Building Bazley's bound for ¹Σ⁺, ³Σ⁺ and ³Π in two electrons on charges 5/2 and 1/2 at R = 3 bohr

Two electrons move in the continuum around fixed point charges: X(1) and X(2) are a distance R apart, where R = 3. In atomic units Ĥ = h₁ + h₂ + 1/r₁₂, with h = −∇²/2 − (5/2)/r_X(1) − (1/2)/r_X(2). Energies omit the Coulomb energy among the centres, (5/4)/3 ≈ 0.417. The point group is C∞v, of whose rotations about the z axis only multiples of 45° are used to sort the states. In each of the sectors ¹Σ⁺ (totally symmetric), ³Σ⁺ and ³Π (transforming like x), the levels are E₀ ≤ E₁ ≤ …, with each multiplet counted once. Which configurations carry the lower bound on E₀?

Bounds are rounded outwards (lower ones down, upper ones up). Gaps and percentages come from the printed numbers.

The states of h below −0.23 are counted by the eigenvalues above 1 of its Birman–Schwinger kernel. Expanding that in 1300 Sturmians, with a bound on the rest, shows that eigenvalue number 31 is at most 0.921, so there are only 30: 10×σ + 6×π + 3×δ + φ. Gaussian orbitals |i⟩ approximate those, and 6×σ + 3×π + δ more, marked °, allow for correlation. Bounds on their residuals prove h ≥ Σ eᵢ|i⟩⟨i| − 0.23(1 − P), where P projects on all 44. These are the main ones used below, with their radius about the centre of charge, their mean inverse distance from each kind of centre (which shows where they sit) and their e:

orbital | √⟨r²⟩ | ⟨1/r_X(1)⟩ | ⟨1/r_X(2)⟩ | e
1σ | 0.851 | 2.50 | 0.33 | −3.2921
2σ | 2.14 | 0.59 | 0.59 | −1.0431
1π | 2.17 | 0.63 | 0.31 | −0.9338
3σ | 2.65 | 0.64 | 0.24 | −0.8980
4σ | 3.5 | 0.39 | 0.59 | −0.5882
2π | 3.9 | 0.32 | 0.33 | −0.4962
5σ | 4.7 | 0.29 | 0.28 | −0.4734
3π | 5.0 | 0.29 | 0.19 | −0.4398
6σ | 5.6 | 0.29 | 0.15 | −0.4230
9σ | 8.4 | 0.17 | 0.16 | −0.2699
6π | 8.9 | 0.17 | 0.13 | −0.2553
11σ° | 4.7 | 0.48 | 0.53 | −0.1107
7π° | 4.9 | 0.50 | 0.24 | −0.0633
12σ° | 4.6 | 0.55 | 0.47 | −0.0265
9π° | 1.4 | 1.82 | 0.33 | 1.7531
16σ° | 1.2 | 4.27 | 0.33 | 2.7348

Without repulsion a configuration has its bare energy, the sum of its e. A state with an electron outside P is only known to lie above −3.2921 − 0.23 = −3.5221, a ceiling on every bound from these orbitals. Bazley's projection restores part of the repulsion: by Cauchy–Schwarz, 1/r₁₂ is at least the operator that is (Q r₁₂ Q)⁻¹ on a set Q of configurations and 0 elsewhere, so that replacement lowers every level. A bound is set either by an eigenvalue of the matrix inside Q or by something left outside. Q starts from the lowest configuration. Each later step adds the lowest one outside if that holds the bound down, and otherwise the one that gains most at that step. The first few give a certificate: with their bare energies D on a diagonal and a rounded matrix M ≥ Q r₁₂ Q, completing squares in D + M⁻¹ − x leaves as many negative ones as there are eigenvalues below x. That is done with the exact M⁻¹ and shown rounded, without terms under 0.0005, and rounding M and x can leave it a little below the table's row for the same configurations. The conclusions use each table's last row, and not these short certificates.

¹Σ⁺ has 16·17/2 (σ⊗σ) + 9·10/2 (π⊗π) + 4·5/2 (δ⊗δ) + 1·2/2 (φ⊗φ) = 192 configurations. From above, 128 correlated Gaussians give −5.1760, which leaves 1.4082 to recover from bare (1σ)².

added to Q | its bare energy | bound set by | E₀ ≥ | recovered
(1σ)² | −3.2921 − 3.2921 = −6.5842 | Q's matrix | −5.4416 | 81.1%
1σ 16σ° | −3.2921 + 2.7348 = −0.5573 | Q's matrix | −5.4159 | 83.0%
1σ 3σ | −3.2921 − 0.8980 = −4.1901 | Q's matrix | −5.3936 | 84.5%
1σ 2σ | −3.2921 − 1.0431 = −4.3352 | Q's matrix | −5.3835 | 85.3%
1σ 12σ° | −3.2921 − 0.0265 = −3.3186 | Q's matrix | −5.3728 | 86.0%
1σ 6σ | −3.2921 − 0.4230 = −3.7151 | Q's matrix | −5.3650 | 86.6%
(9π°)² | 1.7531 + 1.7531 = 3.5062 | Q's matrix | −5.3576 | 87.1%
all 192 |  | Q's matrix | −5.2431 | 95.2%

For the first three, with x = −5.396:

rows of M | rows of M⁻¹, to four decimals | diagonal of D + M⁻¹ − x
0.876  −0.150  −0.203 | 1.2052  0.2069  0.1217 | 0.0170
−0.150  0.961  −0.148 | 0.2069  1.0867  0.0897 | 5.9254
−0.203  −0.148  2.262 | 0.1217  0.0897  0.4589 | 1.6648

The quadratic form is about 5.925(v₂ + 0.035v₁ + 0.015v₃)² + 1.663(v₃ + 0.071v₁)² + 0.0013v₁². Outside Q nothing is below 1σ 2σ at −4.3352, so E₀ ≥ −5.396, against the table's −5.3936.

³Σ⁺ has 16·15/2 (σ⊗σ) + 9·8/2 (π⊗π) + 4·3/2 (δ⊗δ) = 162 configurations. From above, 256 correlated Gaussians give −3.8900, which leaves 0.4452 to recover from bare 1σ 2σ.

added to Q | its bare energy | bound set by | E₀ ≥ | recovered
1σ 2σ | −3.2921 − 1.0431 = −4.3352 | 1σ 3σ | −4.1901 | 32.6%
1σ 3σ | −3.2921 − 0.8980 = −4.1901 | Q's matrix | −3.9145 | 94.5%
1σ 5σ | −3.2921 − 0.4734 = −3.7655 | Q's matrix | −3.9109 | 95.3%
1σ 11σ° | −3.2921 − 0.1107 = −3.4028 | Q's matrix | −3.9095 | 95.6%
1σ 12σ° | −3.2921 − 0.0265 = −3.3186 | Q's matrix | −3.9080 | 96.0%
1σ 9σ | −3.2921 − 0.2699 = −3.5620 | Q's matrix | −3.9063 | 96.3%
2σ 3σ | −1.0431 − 0.8980 = −1.9411 | Q's matrix | −3.9050 | 96.6%
all 162 |  | Q's matrix | −3.8919 | 99.6%

For the first three, with x = −3.914:

rows of M | rows of M⁻¹, to four decimals | diagonal of D + M⁻¹ − x
2.37  −0.15  −0.47 | 0.4322  0.0246  0.0437 | 0.0110
−0.15  2.33  0.17 | 0.0246  0.4318  −0.0136 | 0.1557
−0.47  0.17  4.55 | 0.0437  −0.0136  0.2248 | 0.3733

The quadratic form is about 0.373(v₃ + 0.117v₁ − 0.036v₂)² + 0.155(v₂ + 0.169v₁)² + 0.0014v₁². Outside Q nothing is below 1σ 4σ at −3.8803, so E₀ ≥ −3.914, against the table's −3.9109.

³Π has 16·9 (σ⊗π) + 9·4 (π⊗δ) + 4·1 (δ⊗φ) = 184 configurations. From above, 256 correlated Gaussians give −3.7286, which leaves 0.4973 to recover from bare 1σ 1π.

added to Q | its bare energy | bound set by | E₀ ≥ | recovered
1σ 1π | −3.2921 − 0.9338 = −4.2259 | 1σ 2π | −3.7883 | 88.0%
1σ 2π | −3.2921 − 0.4962 = −3.7883 | Q's matrix | −3.7543 | 94.8%
1σ 7π° | −3.2921 − 0.0633 = −3.3554 | Q's matrix | −3.7513 | 95.4%
1π 3σ | −0.9338 − 0.8980 = −1.8318 | Q's matrix | −3.7492 | 95.9%
1σ 9π° | −3.2921 + 1.7531 = −1.5390 | Q's matrix | −3.7477 | 96.2%
1σ 6π | −3.2921 − 0.2553 = −3.5474 | Q's matrix | −3.7462 | 96.5%
1σ 3π | −3.2921 − 0.4398 = −3.7319 | Q's matrix | −3.7450 | 96.7%
all 184 |  | Q's matrix | −3.7312 | 99.5%

For the first three, with x = −3.755:

rows of M | rows of M⁻¹, to four decimals | diagonal of D + M⁻¹ − x
2.13  −0.34  −0.31 | 0.4831  0.0460  0.0431 | 0.0122
−0.34  3.91  −0.36 | 0.0460  0.2623  0.0282 | 0.2290
−0.31  −0.36  3.86 | 0.0431  0.0282  0.2652 | 0.6648

The quadratic form is about 0.665(v₃ + 0.065v₁ + 0.042v₂)² + 0.228(v₂ + 0.194v₁)² + 0.0008v₁². Outside Q nothing is below 1σ 3π at −3.7319, so E₀ ≥ −3.755, against the table's −3.7513.

Taking out of the full Q every configuration with an orbital of one symmetry lowers the bounds by:

orbitals | ¹Σ⁺ | ³Σ⁺ | ³Π
σ | 1.3411 (to bare (1σ)²) | 0.4433 (to bare 1σ 2σ) | 0.4947 (to bare 1σ 1π)
π | 0.0426 | 0.0035 | 0.4947 (to bare 1σ 1π)
δ | 0.0007 | under 0.0001 | 0.0039
φ | under 0.0001 | unused | under 0.0001

The full bounds took 12 s. In the vector that attains each (uncertified), the slack comes from the projected repulsion and from replacing h by e. Those two parts reach from the unrounded bound up to that vector's own true energy, and so need not add up to the gap to the Gaussians' upper bound. That gap is also given relative to the ionization energy (the ion's ground energy, from a separate trial function, less this level's upper bound: −3.292 + 5.176 = 1.884 for ¹Σ⁺, −3.292 + 3.890 = 0.598 for ³Σ⁺, −3.292 + 3.728 = 0.436 for ³Π).

sector | leading weights | true − projected repulsion | ⟨h₁ + h₂⟩ − bare | gap
¹Σ⁺ | (1σ)² 0.965, 1σ 3σ 0.012, 1σ 2σ 0.0086 | 1.3078 − 1.2351 = 0.0727 | 0.0040 | 0.0671 (3.6%)
³Σ⁺ | 1σ 2σ 0.879, 1σ 4σ 0.059, 1σ 3σ 0.028 | 0.3915 − 0.3902 = 0.0013 | 0.0023 | 0.0019 (0.32%)
³Π | 1σ 1π 0.846, 1σ 3π 0.093, 1σ 2π 0.048 | 0.4181 − 0.4161 = 0.0020 | 0.0022 | 0.0026 (0.60%)